Casimir bounds for a Heisenberg magnet on an infinite decorated chain of three sites per cell

Site i has spin sᵢ and spin vector Sᵢ (ħ = 1). H is the sum of h over all shifts of the site numbers by multiples of 3. Enclose the ground-state energy per cell, e₀, for
  (a) h = 3S₁·S₂ + S₁·S₅ + 3S₂·S₃ + S₂·S₅, with all spins 1/2
  (b) h = S₁·S₂ + S₁·S₅ + S₂·S₃ + S₂·S₅, with spin 5/2 on site 1; 1/2 on sites 2 and 3
  (c) h = 2S₁·S₂ + 3S₁·S₅ + 2S₂·S₃ + S₂·S₅, with spin 1 on sites 1 and 3; 1/2 on site 2
  (d) h = 2S₁·S₂ + S₁·S₅ + S₂·S₃ + 2S₂·S₅, with all spins 1/2

Bounds are rounded outwards (lower ones down, upper ones up). Percentages come from the rounded numbers as printed.

(a) Giving each term its own lowest eigenvalue, e₀ ≥ −6. Larger blocks can do better, and the addition of angular momenta solves some of them. Translates of a term count as the same term.

If the spins of two groups of sites add up to p ≥ q, the scalar product of their spin vectors is at least −q(p + 1). Allowing stars (a site with some of its neighbours), write h as the sum of the left sides in
  2S₂·(S₁ + S₃) ≥ −2·(1/2)·2 = −2
  (1/2)S₅·(S₁ + S₄ + S₆) ≥ −(1/2)·(1/2)·(5/2) = −5/8
  (1/2)S₅·(S₁ + S₂ + S₄ + S₆ + S₈) ≥ −(1/2)·(1/2)·(7/2) = −7/8
The shared terms add up: 2 + 1/2 + 1/2 = 3 for S₁·S₂, S₂·S₃; 1/2 + 1/2 = 1 for S₁·S₅; (1/2)·2 = 1 for S₂·S₅. So e₀ ≥ −7/2 = −3.5. Allowing fully connected groups gains nothing.

For an upper bound, take the state, repeated every three sites, with
  S₁ + S₃ (spin 1) and S₂ coupled to spin 1/2 up, with scalar product −1 and ⟨S₁ᶻ⟩ = ⟨S₃ᶻ⟩ = 1/3, ⟨S₂ᶻ⟩ = −1/6
In a group of sites at its largest spin p, Sᵢ acts as sᵢ/p times the group's spin, and an inner bond gives sᵢsⱼ. The moments follow from a rule: if spins p and q are coupled to total spin S with Sᶻ = S, the first has the mean z component [S(S+1) + p(p+1) − q(q+1)]/(2S + 2). A bond between separate factors of the state gives ⟨Sᵢᶻ⟩⟨Sⱼᶻ⟩. This gives ⟨h⟩ = 3·(−1/2) + (1/3)·(−1/6) + 3·(−1/2) + (−1/6)·(−1/6) = −109/36 ≤ −3.0277.

Hence −3.5 ≤ e₀ ≤ −3.0277, a gap of 16% of the trial energy's depth below the spectrum's mean (at 0). A ring of 12 sites gives −3.050 (uncertified).

(b) Term by term, e₀ ≥ −5.

Allowing stars, write h as the sum of the left sides in
  (1/2)S₅·(S₁ + S₄ + S₆) ≥ −(1/2)·(1/2)·(13/2) = −13/8
  (1/2)S₅·(S₁ + S₂ + S₄ + S₆ + S₈) ≥ −(1/2)·(1/2)·(15/2) = −15/8
Here 1/2 + 1/2 = 1 for S₁·S₅, S₁·S₂, S₂·S₃; (1/2)·2 = 1 for S₂·S₅. So e₀ ≥ −7/2 = −3.5. Allowing fully connected groups gains nothing.

For an upper bound, take the state, repeated every six sites, with
  S₁ + S₄ + S₆ (spin 11/2) and S₅ coupled to spin 5 up, with scalar product −13/4 and ⟨S₁ᶻ⟩ = ⟨S₄ᶻ⟩ = 325/132, ⟨S₅ᶻ⟩ = −5/12, ⟨S₆ᶻ⟩ = 65/132
  S₂ᶻ = −1/2, S₃ᶻ = 1/2
Two cells give e₀ ≤ [(325/132)·(−1/2) − 65/44 + (−1/2)·(1/2) + (−1/2)·(−5/12) − 65/44 + (325/132)·(−1/2) − 13/44 + (−5/12)·(−1/2)]/2 = −61/22 ≤ −2.7727.

Hence −3.5 ≤ e₀ ≤ −2.7727, a gap of 26% of the trial energy's depth below the spectrum's mean (at 0). A ring of 9 sites gives −3.025.

(c) Term by term, e₀ ≥ −31/4.

Allowing stars, write h as the sum of the left sides in
  S₁·S₅ ≥ −(1/2)·2 = −1
  (3/2)S₅·(S₁ + S₄ + S₆) ≥ −(3/2)·(1/2)·4 = −3
  (1/2)S₅·(S₁ + S₂ + S₄ + S₆ + S₈) ≥ −(1/2)·(1/2)·5 = −5/4
Here 1 + 3/2 + 1/2 = 3 for S₁·S₅; 3/2 + 1/2 = 2 for S₁·S₂, S₂·S₃; (1/2)·2 = 1 for S₂·S₅. So e₀ ≥ −21/4 = −5.25. Allowing fully connected groups gains nothing.

For an upper bound, take the state, repeated every three sites, with
  S₁ + S₆ (spin 2) and S₅ coupled to spin 3/2 up, with scalar product −3/2 and ⟨S₁ᶻ⟩ = ⟨S₆ᶻ⟩ = 9/10, ⟨S₅ᶻ⟩ = −3/10
This gives ⟨h⟩ = 2·(9/10)·(−3/10) + 3·(−3/4) + 2·(−3/4) + (−3/10)·(−3/10) = −21/5 = −4.2.

Hence −5.25 ≤ e₀ ≤ −4.2, a gap of 25% of the trial energy's depth below the spectrum's mean (at 0). A ring of 9 sites gives −4.476.

(d) Term by term, e₀ ≥ −9/2.

Allowing stars, write h as the sum of the left sides in
  S₁·S₂ ≥ −(1/2)·(3/2) = −3/4
  S₅·(S₁ + S₂ + S₄ + S₆ + S₈) ≥ −(1/2)·(7/2) = −7/4
Here 1 + 1 = 2 for S₁·S₂; 1·2 = 2 for S₂·S₅. So e₀ ≥ −5/2 = −2.5.

Over all pairs of a group with total spin S, Σ Sᵢ·Sⱼ = [S(S+1) − Σ sᵢ(sᵢ+1)]/2. Allowing fully connected groups, write h as the sum of the left sides in
  (1/2)S₂·(S₁ + S₃) ≥ −(1/2)·(1/2)·2 = −1/2
  (1/2)S₅·(S₂ + S₄ + S₆ + S₈) ≥ −(1/2)·(1/2)·3 = −3/4
  S₁·S₂ + S₁·S₅ + S₂·S₅ ≥ (3/4 − 3·(3/4))/2 = −3/4
Here 1/2 + 1/2 + 1 = 2 for S₁·S₂; 1/2 + 1/2 = 1 for S₂·S₃; (1/2)·2 + 1 = 2 for S₂·S₅. So e₀ ≥ −2.

For an upper bound, take the state, repeated every six sites, with
  S₅ + S₇ + S₉ (spin 3/2) and S₄ + S₆ + S₈ (spin 3/2) coupled to spin 0, with scalar product −15/4
Two cells give e₀ ≤ [2·(−5/12) − 5/12 + 2·(−5/12) + 1/4 − 5/12 + 2·(−5/12)]/2 = −37/24 ≤ −1.5416.

Hence −2 ≤ e₀ ≤ −1.5416, a gap of 30% of the trial energy's depth below the spectrum's mean (at 0). A ring of 12 sites gives −1.729.